The lowest band of a two-dimensional electron in a stepped magnetic field

H = −∂²/∂x² + (−i∂/∂y − A(x))² + V(x) acts in the continuum plane. The field B = A′ is 1 for x < 0, 0 for 0 < x < 2 and 1 for x > 2, and A(0) = 0. V is −0.5 for 0 < x < 2, and otherwise 0. Enclose E, the bottom of the spectrum.

Bounds are rounded outwards (lower ones down, upper ones up), and the least values of G and the parabolas' minima are rounded down. Gaps come from the printed numbers.

Here A = x, 0 and x − 2 in turn. For ψ = e^(iky)f(x), the potential for f is (A − k)² + V, with lowest level E(k). The commutator of the two velocities gives H ≥ B + V ≥ −0.5. Keeping some kinetic energy, H ≥ −0.75∂²/∂x² + ½B + V, a potential with steps 0.5, −0.5 and 0.5 whose spectrum starts above −0.018.

From above, take f = 21 + 8x − 4x² on −1.5 < x < 3.5, and 0 elsewhere.
x | ∫f² | ∫f′² | ∫Af² | ∫A²f²
−1.5 to 0 | 1359/5 | 312 | −4563/40 | 10287/140
0 to 2 | 16846/15 | 128/3 | 0 | 0
2 to 3.5 | 1359/5 | 312 | 4563/40 | 10287/140
The best k is ⟨A⟩ = 0, with energy 0.4000 + 0.0882 − 0 − 0.3369 (the last from V), so E ≤ 0.152.

At k = 0, for any continuous F, expanding ∫(f′ + Ff)² ≥ 0 bounds E(k) by the least of G = F′ − F² + A² + V.
x | F | G | least
below −0.5 | −0.61 + 0.7x | 0.3279 + 0.854x + 0.51x² | −0.030
−0.5 to −0.25 | −0.64 + 0.64x | 0.2304 + 0.8192x + 0.5904x² | −0.032
−0.25 to 0 | −0.66 + 0.56x | 0.1244 + 0.7392x + 0.6864x² | −0.018
0 to 0.25 | −0.66 + 0.92x | −0.0156 + 1.2144x − 0.8464x² | −0.016
0.25 to 0.5 | −0.59 + 0.64x | −0.2081 + 0.7552x − 0.4096x² | −0.045
0.5 to 0.75 | −0.55 + 0.56x | −0.2425 + 0.616x − 0.3136x² | −0.013
0.75 to 1 | −0.49 + 0.48x | −0.2601 + 0.4704x − 0.2304x² | −0.037
1 to 1.25 | −0.49 + 0.48x | −0.2601 + 0.4704x − 0.2304x² | −0.033
1.25 to 1.5 | −0.54 + 0.52x | −0.2716 + 0.5616x − 0.2704x² | −0.038
1.5 to 1.75 | −0.72 + 0.64x | −0.3784 + 0.9216x − 0.4096x² | −0.020
1.75 to 2 | −1.07 + 0.84x | −0.8049 + 1.7976x − 0.7056x² | −0.033
2 to 2.25 | −0.19 + 0.4x | 4.3639 − 3.848x + 0.84x² | −0.042
2.25 to 2.5 | −0.19 + 0.4x | 4.3639 − 3.848x + 0.84x² | −0.043
above 2.5 | −1.19 + 0.8x | 3.3839 − 2.096x + 0.36x² | 0.333
So E(0) ≥ −0.045, against an uncertified estimate of 0.035. That is weaker than the commutator bound.

Outside −2.5 ≤ k ≤ 2.5, |A − k| ≥ 2.5 for 0 ≤ x ≤ 2. Any zero of A − k then has 2.5 magnetic lengths of uniform field on each side. Cut out with Neumann ends, that oscillator starts above 0.98|B|, and the potential is higher everywhere else, so E(k) ≥ 0.98. In between, E(k) − k² is a minimum of functions linear in k, so it's concave and lies above its chords. Fine step potentials bound E(k) at each node:
k | E(k) ≥ | parabola below E back to the last node (rounded) | its minimum
−2.5 | 0.999 | – | –
−1.1 | 0.779 | k² + 3.4429k + 3.3561 | 0.392 at −1.72
−0.2 | 0.067 | k² + 0.5089k + 0.1288 | 0.064 at −0.25
0 | 0.035 | k² + 0.0400k + 0.0350 | 0.034 at −0.02
0.2 | 0.067 | k² − 0.0400k + 0.0350 | 0.034 at 0.02
1.1 | 0.779 | k² − 0.5089k + 0.1288 | 0.064 at 0.25
2.5 | 0.999 | k² − 3.4429k + 3.3561 | 0.392 at 1.72
The weakest stretch, −0.2 to 0, gives E ≥ 0.034.

Finite elements at k = 0 give E ≤ 0.035397. Adding nodes where the bound is weakest, with each E(k) bounded to five places:
nodes | weakest k | lower | gap/max abs(B) | seconds
2 | 0.00 | −5.3 | 5.3 | 0.8
4 | 1.06 | −1.1 | 1.1 | 1
7 | −0.02 | 0.03502 | 3.8e-4 | 2
9 | −0.004 | 0.035365 | 3.2e-5 | 2
With 9 nodes, the parabolas stay above the unrounded upper bound outside [−0.04, 0.04], so any minimizing k lies there.

At k = 0, ⟨x⟩ ≈ 1.00, ⟨(A − k)²⟩ ≈ 0.0846 and E″ ≈ 1.6, and the regions hold 0.1309, 0.7382 and 0.1309 of the state (uncertified). The band dips at least 0.964 below the bulk Landau level 1.